Nine spin-polarized electrons on Haldane's sphere at 2l = 13 with V₁ repulsion

N = 9 spin-polarized electrons share the 14 orbitals of one Landau level on a sphere, a finite shell with l = 13/2. That is one flux quantum above the value 2l = (5/3) N − 3 of the Read–Rezayi ν = 3/5 state. With n_m the number of pairs of angular momentum 2l − m (m odd), and Haldane's pseudopotentials V_m as coefficients,
H = n₁.
Bound the ground-state energy E.

After allowing for any numerical error, bounds are rounded outwards (lower ones down, upper ones up), and the certificate's constant down. Gaps come from the printed numbers.

The 7 numbers n_m ≥ 0 sum to 36. Spread evenly over the pair states they give 9.89011, the mean energy of all 2,002 states. The occupations 01111100011110 of the L_z orbitals give E ≤ 8.15642. An unrestricted determinant (80 ms) gives E ≤ 7.94345. The best vector in 102 occupation states (20 ms) gives E ≤ 7.14286. Gaps to the best upper bound are given as shares of the 2.74725 gained below that mean.

Minimizing ⟨H⟩ over mean n_m, under conditions that every state obeys, bounds E from below. The rank-k density multipole has the square G_k = 9 + 2 Σ R_k(m) n_m ≥ 0, where the 6j symbol in R_k(m) = 14(−1)^m{13/2 13/2 13−m; 13/2 13/2 k} makes it a polynomial in x = (13 − m)(14 − m)/97.5 − 1: R₁ = x, R₂ = (195 x² + 2 x − 65)/128. The five holes form h_m = n_m − (2/7) w_m ≥ 0 pairs in a channel of w_m states, so n₁ ≥ 50/7, n₃ ≥ 6, n₅ ≥ 34/7 and so on.
The G_k with k ≤ 1 leave the bound at the trivial 0.
With G₁ and G₂ alone, the minimum 0.73369 has n₁ ≈ 0.733696, n₃ ≈ 26.88 and n₁₃ = 369/44, where R₂ ≈ 0.050, −0.481, 1.000 and G₁ = G₂ = 0. Dually, with rounded multipliers, every V_m ≥ 0.2717 + 1.1413 R₁ + 0.8696 R₂, and Σ R_k n_m ≥ −4.5, so E ≥ 36·0.2717 − 4.5·2.0109 ≥ 0.73215.
With G₁, …, G₃ alone, the minimum 4.59335 has n₁ ≈ 4.593359, n₃ ≈ 18.25, n₇ ≈ 3.81 and n₉ ≈ 9.35, where R₃ ≈ −0.356, −0.221, 0.411, −0.043 and G₁ = G₂ = G₃ = 0. Dually, again with rounded multipliers, every V_m ≥ 0.4555 + 1.1136 R₁ + 1.0193 R₂ + 0.4908 R₃, so E ≥ 36·0.4555 − 4.5·2.6237 ≥ 4.59135.
With G₁, …, G₈ alone, the minimum 5.02157 has n₁ ≈ 5.021578, n₃ ≈ 16.08, n₅ ≈ 3.77, n₇ ≈ 2.10, n₉ ≈ 7.60, n₁₁ ≈ 1.24 and n₁₃ ≈ 0.182, where R₈ ≈ −0.041, −0.349, 0.105, −0.083, 0.188, −0.408, 1.000 and G₁ = G₂ = G₃ = G₆ = G₇ = G₈ = 0.
With G₁, …, G₁₀ alone, the minimum 5.36059 has n₁ ≈ 5.36059, n₃ ≈ 14.54, n₅ ≈ 5.67, n₇ ≈ 3.24, n₉ ≈ 3.78, n₁₁ ≈ 2.59 and n₁₃ ≈ 0.818, where R₉ ≈ −0.011, −0.197, −0.306, 0.354, −0.387, 0.500, −1.000 and G₁ = G₂ = G₃ = G₇ = G₈ = G₉ = 0.
Each row gives the bound, and the multipole that its minimum violates most, both from unrounded n_m.
conditions | E ≥ | gap | worst multipole | time
G_k, k ≤ 1 | 0.00000 | 260% | G₂ = −22 | <1 ms
G_k, k ≤ 2 | 0.73369 | 233% | G₇ = −27 | <1 ms
G_k, k ≤ 3 | 4.59335 | 93% | G₇ = −4.8 | <1 ms
G_k, k ≤ 4 | 4.59335 | 93% | G₇ = −4.8 | <1 ms
G_k, k ≤ 5 | 4.59335 | 93% | G₇ = −4.8 | <1 ms
G_k, k ≤ 6 | 4.59335 | 93% | G₇ = −4.8 | <1 ms
G_k, k ≤ 8 | 5.02157 | 77% | G₉ = −3.3 | 1 ms
G_k, k ≤ 10 | 5.36059 | 65% | all ≥ 0 | 1 ms
all G_k, holes | 7.14285 | 0.00036% | all ≥ 0 | 2 ms

A rounded certificate for the full linear program subtracts
h₁
from H, leaving the constant 7.1428571 and pair energies ≥ 0.0000000. So E ≥ 0 + 7.1428571 ≥ 7.14285.

In all, 7.14285 ≤ E ≤ 7.14286.

The mean n_m at each optimum, and the structure factor from all the unrounded n_m (uncertified):
m | x | spread evenly | linear program | best trial
1 | 0.60 | 9.89 | 7.14 | 7.14
3 | 0.13 | 8.31 | 11.82 | 10.48
5 | −0.26 | 6.73 | 4.86 | 7.16
7 | −0.57 | 5.14 | 4.07 | 5.01
9 | −0.79 | 3.56 | 6.40 | 3.68
11 | −0.94 | 1.98 | 1.43 | 2.10
13 | −1.00 | 0.40 | 0.29 | 0.42
G_k/9 for k = 1, …, 12, linear program: 0, 0.31, 0.27, 0.67, 1.35, 0.19, 0.19, 0.26, 0, 0.71, 0.60, 0.12.
Best trial: 0.02, 0.12, 0.49, 0.86, 0.75, 0.48, 0.33, 0.25, 0.25, 0.32, 0.38, 0.38.

With the same H and other fluxes:
2l | E ≥ | E ≤
11 | 10.50000 | 10.50001
12 | 8.84615 | 8.84616
13 | 7.14285 | 7.14286
14 | 5.39999 | 6.00882
The cusp E(12) + E(14) − 2E(13) lies between −0.03958 and 0.56928, which leaves its sign open.